Seven bosons on Haldane's sphere at 2l = 25 with Gaussian repulsion

N = 7 bosons share the 26 orbitals of one Landau level on a sphere, a finite shell with l = 25/2. That is one flux quantum above the value 2l = 4 N − 4 of Laughlin's ν = 1/4 state. With n_m the number of pairs of angular momentum 2l − m (m even), and Haldane's pseudopotentials V_m as coefficients,
H = 0.688 n₀ + 0.333 n₂ + 0.166 n₄ + 0.086 n₆ + 0.046 n₈ + 0.026 n₁₀ + 0.015 n₁₂ + 0.01 n₁₄ + 0.006 n₁₆ + 0.005 n₁₈ + 0.003 n₂₀ + 0.003 n₂₂ + 0.003 n₂₄.
These are the rounded values for exp(−r²/8) in the n = 0 Landau level, with r the chord in magnetic lengths ℓ and radius √(25/2). There is no neutralizing background. Bound the ground-state energy E.

Bounds are rounded outwards (lower ones down, upper ones up), and the certificate's constant down. Gaps come from the printed numbers.

The 13 numbers n_m ≥ 0 sum to 21. Spread evenly over the pair states they give 3.861, the mean energy of all 3,365,856 states. The occupations 10000100002000000020000001 of the L_z orbitals give E ≤ 2.660. An unrestricted condensate (0.4 s) gives E ≤ 3.354. The best vector in 59,779 occupation states (6 s) gives E ≤ 1.454. Gaps to the best upper bound are given as shares of the 2.407 gained below that mean.

Minimizing ⟨H⟩ over mean n_m, under conditions that every state obeys, bounds E from below. The rank-k density multipole has the square G_k = 7 + 2 Σ R_k(m) n_m ≥ 0, where the 6j symbol in R_k(m) = 26(−1)^m{25/2 25/2 25−m; 25/2 25/2 k} makes it a polynomial in x = (25 − m)(26 − m)/337.5 − 1: R₁ = x, R₂ = (675 x² + 2 x − 225)/448.
With G₁ alone, the minimum 0.808 has n₈ = 13.125 and n₁₀ = 7.875, where R₁ ≈ −0.093, −0.289 and G₁ = 0. Dually, with rounded multipliers, every V_m ≥ 0.0555 + 0.1023 R₁, and Σ R_k n_m ≥ −3.5, so E ≥ 21·0.0555 − 3.5·0.1023 ≥ 0.807.
With G₁ and G₂ alone, the minimum 1.232 has n₆ ≈ 11.52, n₈ ≈ 4.96 and n₂₄ ≈ 4.51, where R₂ ≈ −0.478, −0.490, 0.982 and G₁ = G₂ = 0. Dually, again with rounded multipliers, every V_m ≥ 0.1016 + 0.1782 R₁ + 0.0798 R₂, so E ≥ 21·0.1016 − 3.5·0.2580 ≥ 1.230.
With G₁, …, G₃ alone, the minimum 1.309 has n₄ ≈ 0.802, n₆ ≈ 13.28, n₁₆ ≈ 4.71 and n₂₀ ≈ 2.21, where R₃ ≈ −0.436, −0.193, 0.120, −0.521 and G₁ = G₂ = G₃ = 0.
With G₁, …, G₆ alone, the minimum 1.310 has n₄ ≈ 0.812, n₆ ≈ 13.26, n₁₆ ≈ 4.81, n₂₀ ≈ 1.98 and n₂₄ ≈ 0.134, where R₆ ≈ 0.302, −0.183, −0.217, −0.195, 0.876 and G₁ = G₂ = G₃ = G₆ = 0.
Each row gives the bound, and the multipole that its minimum violates most, both from unrounded n_m.
conditions | E ≥ | gap | worst multipole | time
G_k, k ≤ 1 | 0.808 | 27% | G₂ = −12 | <1 ms
G_k, k ≤ 2 | 1.232 | 9.2% | G₇ = −5.6 | <1 ms
G_k, k ≤ 3 | 1.309 | 6.0% | G₁₂ = −1.9 | 1 ms
G_k, k ≤ 4 | 1.309 | 6.0% | G₁₂ = −1.9 | 2 ms
G_k, k ≤ 5 | 1.309 | 6.0% | G₁₂ = −1.9 | 2 ms
G_k, k ≤ 6 | 1.310 | 6.0% | G₁₂ = −1.8 | 2 ms
G_k, k ≤ 8 | 1.310 | 6.0% | G₁₂ = −1.8 | 4 ms
G_k, k ≤ 10 | 1.310 | 6.0% | G₁₂ = −1.8 | 3 ms
G_k, k ≤ 12 | 1.312 | 5.9% | all ≥ 0 | 7 ms
Onsager's choice, subtracting the potential's own multipole expansion, gives 1.064 (gap 16%).

A rounded certificate for the full linear program subtracts
0.123 G₁ + 0.076 G₂ + 0.021 G₃ + 0.001 G₆ + 0.001 G₁₂
from H, leaving the constant −1.55400 and pair energies ≥ 0.13592. So E ≥ 21·0.13592 − 1.55400 ≥ 1.300. The best trial state's excess of 0.154 over that sits, by unrounded values, in G₃ (36%), G₂ (28%), G₁ (7%), G₁₂ (6%), G₆ (5%) and n₄ (4%), with the other 14% in smaller terms. The unrounded certificate, which isn't printed, proves the stronger 1.312.

In all, 1.312 ≤ E ≤ 1.454, with the lower bound from the unrounded certificate.

The mean n_m for m ≤ 18 at each optimum, and the structure factor from all the unrounded n_m (uncertified):
m | x | spread evenly | linear program | best trial
0 | 0.93 | 3.05 | 0 | 5×10⁻⁵
2 | 0.64 | 2.81 | 0 | 0.10
4 | 0.37 | 2.57 | 0.83 | 4.88
6 | 0.13 | 2.33 | 13.22 | 4.49
8 | −0.09 | 2.09 | 0 | 2.75
10 | −0.29 | 1.85 | 0 | 1.71
12 | −0.46 | 1.62 | 0.16 | 1.36
14 | −0.61 | 1.38 | 0 | 1.36
16 | −0.73 | 1.14 | 3.88 | 1.38
18 | −0.83 | 0.90 | 1.73 | 1.22
G_k/7 for k = 1, …, 12, linear program: 0, 0, 0, 1.83, 2.51, 0, 0, 1.31, 1.63, 1.77, 0.24, 0.
Best trial: 0.01, 0.08, 0.37, 1.42, 1.55, 1.04, 0.82, 0.79, 0.86, 0.98, 1.10, 1.23.

Adding ⟨H⟩ ≤ 1.454 and extremizing each quantity proves that every ground state has ⟨n₀⟩ ≤ 0.62, ⟨n₂⟩ ≤ 1.95, ⟨G₅⟩ ≤ 20.41 and G₁ ≤ 1.14. As L(L + 1) = 168.75 G₁, its angular momentum is L ≤ 25/2, out of a possible 175/2.